The vorticity at which a superconducting disc nucleates in a non-uniform field

The linearized Ginzburg–Landau operator H = (−i∇ − A)² acts on the continuum disc r < 1, with ∂ψ/∂r = −½ψ at r = 1. The field is B = −4 + 8r², so A_φ = −2r + 2r³. Which angular factor e^(imφ) has the lowest level E, and what is E?

Bounds are rounded outwards (lower ones down, upper ones up). Gaps come from the printed numbers.

The enclosed flux is Φ = −2r² + 2r⁴ quanta, and sector m has the potential (m − Φ)²/r². Since −0.5 ≤ Φ ≤ 0, any m < −1 or m > 0 has a higher potential everywhere than the nearer of those two, and can't be lowest. Put x = r² and write the radial function as r^|m| f(x). For f > 0 obeying the boundary conditions, a sector's lowest level lies within the range of Hf/f (Barta). When its numerator and denominator are expanded in x^j(1 − x)^(n − j), with n the larger degree, Hf/f is a weighted mean of the ratios of their coefficients. Numerical solutions suggest separating the sectors at 2.5.

m = 0: Hf = −4x f″ − 4f′ + (4x − 8x² + 4x³)f, with f′(1) = −(1/4)f(1).
  f = 5 − x, f′ = −1,
  Hf/f = (4 + 20x − 44x² + 28x³ − 4x⁴)/(5 − x).
The ratios are 4/5 ≈ 0.80, 36/19 ≈ 1.89, 40/27 ≈ 1.48, 16/17 ≈ 0.94, 4/4 ≈ 1.00, all below 2.5.

m = −1: Hf = −4x f″ − 8f′ − (4 − 8x + 8x² − 4x³)f, with f′(1) = −(3/4)f(1).
  f = 9 − 8x + 4x² − x³, f′ = −8 + 8x − 3x²,
  Hf/f = (28 + 8x − 104x² + 136x³ − 72x⁴ + 24x⁵ − 4x⁶)/(9 − 8x + 4x² − x³).
The ratios are 28/9 ≈ 3.11, 176/46 ≈ 3.83, 356/99 ≈ 3.60, 360/115 ≈ 3.13, 212/76 ≈ 2.79, 80/27 ≈ 2.96, 16/4 ≈ 4.00, all above 2.5.

So the ground state has m = 0. Polynomials fitted to flatten Hf/f about the numerical energies, checked exactly, for it and for m = −1, which lies about 2.11 higher:
degree | E ≥ | E ≤ | m = −1 level ≥ | ≤ | E's gap/splitting | seconds
3 | 1.07 | 1.37 | 3.04 | 3.59 | 0.14 | 0.01
4 | 1.222 | 1.241 | 3.292 | 3.383 | 0.0090 | 0.01
6 | 1.23185 | 1.23248 | 3.3380 | 3.3395 | 3.0e-4 | 0.02
8 | 1.2321701 | 1.2321741 | 3.338765 | 3.338785 | 1.9e-6 | 0.03

The candidate sectors' lowest levels are about 3.339 (m = −1) and 1.232 (m = 0).

The lowest sector as B is scaled:
factor | m | lower | upper
0.3 | 0 | 0.9163 | 0.9164
0.55 | 0 | 0.9902 | 0.9903
0.85 | 0 | 1.1360 | 1.1361
1 | 0 | 1.2321 | 1.2322
1.1 | 0 | 1.3048 | 1.3049